Enclosing the natural occupation numbers of HNSi

HNSi is linear, in the order H–N–Si along z. It has N–H = 1.01 Å and N–Si = 1.56 Å. Ĥ is the Coulomb Hamiltonian of 10 electrons (12 more are frozen) in 9 orbitals: 5σ² 6σ² 7σ² 2π⁴ of Hartree–Fock (RHF) in cc-pVDZ, and the 4 virtual combinations closest to the STO-3G space. Its rounded integrals define a finite-basis problem, not the continuum one. Energies are in mEh, with totals counted from E(RHF) = −343.935 Eh. The Fock levels are 5σ −1073 (68% on N), 6σ −697 (54% on N), 7σ −416 (88% on Si), 2π −394 (77% on N), 3π 215 (77% on Si), 8σ 472 (41% on Si) and 9σ 761 (38% on N). Percentages are uncertified weights of orbitals on atoms and, below, of vectors in excitations i → a of the RHF determinant (only the largest are listed).

ψ is the lowest of 1436 ¹A₁ states (in C₂v), and n₁ ≥ … ≥ n₉ are the eigenvalues of its spin-summed one-electron density matrix. Given sharp floors L under its energy and β under the next level, bound them from the energies E and occupations of trial states φ: configuration interaction truncated by excitation rank. Bounds are rounded outwards. Widths are taken from the printed bounds; other table entries, intermediate steps and diagnostics use unrounded values.

As an exception, sums of occupations come from their rounded bounds. The margin (±) from Weyl's inequality is rounded up.

The second ¹A₁ level (90% 2π → 3π), rounded down, is β = 174. A verified Cholesky factorization of Ĥ − β plus a rank-one term proves that only ψ lies below it (this step needs the whole matrix, and is not timed below). A converged Temple bound gives L ≈ −104.257. By Eckart, the angle between φ and ψ has sin²θ ≤ (E − L)/(β − L). Half of any orbital's occupation is a probability, sin²α, and no measurement separates two states by more than their angle, so α moves by at most θ. By min–max this holds for each n_k.

CISDT lies 4.9572 above L, so θ ≤ arcsin √(4.9572/278.257) ≈ 0.1339. Its n₆ = 0.0514 has α = 0.1610, so ψ's lies between 2 sin²(0.1610 − θ) and 2 sin²(0.1610 + θ), in [0.001, 0.169]. Its n₅ = 1.9579 has α = 1.4253, so ψ's lies between 2 sin²(1.4253 − θ) and 2 sin²(1.4253 + θ), in [1.847, 2]. Weyl's inequality with the trace distance gives only n₆ = 0.0514 ± 0.267, which does not even prove it positive. The last column divides by the uncertified true n₆ = 0.0586.
φ | dimension | ms to find φ | E − L | θ ≤ | true θ (uncertified) | n₅ of φ | of ψ | n₆ of φ | of ψ | width/n₆
RHF | 1 | <0.1 | 104 | 0.659 | 0.29 | 2 | [1.250, 2] | 0 | [0, 0.750] | 13
CISD | 78 | 2 | 9.16 | 0.183 | 0.070 | 1.9653 | [1.808, 2] | 0.0429 | [0, 0.210] | 3.6
CISDT | 298 | 10 | 4.96 | 0.134 | 0.047 | 1.9579 | [1.847, 2] | 0.0514 | [0.001, 0.169] | 2.9
CISDTQ | 751 | 220 | 0.589 | 0.0461 | 0.014 | 1.9535 | [1.921, 1.978] | 0.0572 | [0.030, 0.092] | 1.1
CISDTQ5 | 1163 | 590 | 0.0627 | 0.0151 | 0.0040 | 1.9522 | [1.942, 1.961] | 0.0585 | [0.048, 0.070] | 0.38
CISDTQ56 | 1380 | 1200 | 0.00869 | 0.00559 | 0.0013 | 1.9521 | [1.9486, 1.9556] | 0.0586 | [0.0549, 0.0625] | 0.13

With CISDTQ56's θ ≤ 0.00559:
occupation | φ's natural orbital | in φ | α | in ψ
n₁ | 96% 5σ | 1.9889 | 1.4961 | [1.9871, 1.9905]
n₂ | 97% 6σ | 1.9772 | 1.4639 | [1.9748, 1.9796]
n₃ | 98% 7σ | 1.9698 | 1.4477 | [1.9670, 1.9726]
n₄, n₅ | 100% 2π | 1.9521 | 1.4155 | [1.9486, 1.9556]
n₆, n₇ | 100% 3π | 0.0586 | 0.1721 | [0.0549, 0.0625]
n₈ | 99% 8σ | 0.0228 | 0.1069 | [0.0204, 0.0253]
n₉ | 99% 9σ | 0.0197 | 0.0995 | [0.0175, 0.0221]

The weak occupations, from n₆ on, add up to [0.147, 0.173], while 10 less the others gives [0.146, 0.174]. Between 0.02 and 1.98, a common rule for choosing active orbitals, lie n₂ to n₈, and n₉ remains undecided. Lowering L by 0.1 would widen n₆ to [0.046, 0.073], by 1 to [0.024, 0.106] and by 10 to [0, 0.248].

Varying N–Si, with new orbitals, CISDTQ56 gives:
N–Si | E − L | β − L | θ ≤ | n₅ of φ | of ψ | n₆ of φ | of ψ
1.40 Å | 0.00518 | 340 | 0.00391 | 1.9631 (2π) | [1.9609, 1.9652] | 0.0466 (3π) | [0.0443, 0.0491]
1.56 Å | 0.00869 | 278 | 0.00559 | 1.9521 (2π) | [1.9486, 1.9556] | 0.0586 (3π) | [0.0549, 0.0625]
1.80 Å | 0.0182 | 202 | 0.00951 | 1.9286 (2π) | [1.921, 1.936] | 0.0835 (3π) | [0.076, 0.092]
2.10 Å | 0.0396 | 138 | 0.0170 | 1.8856 (2π) | [1.869, 1.901] | 0.1275 (3π) | [0.111, 0.145]
2.50 Å | 0.0776 | 99 | 0.0281 | 1.8124 (2π) | [1.778, 1.844] | 0.1996 (3π) | [0.167, 0.235]

So n₆ rises at each step from 1.40 Å to 2.50 Å.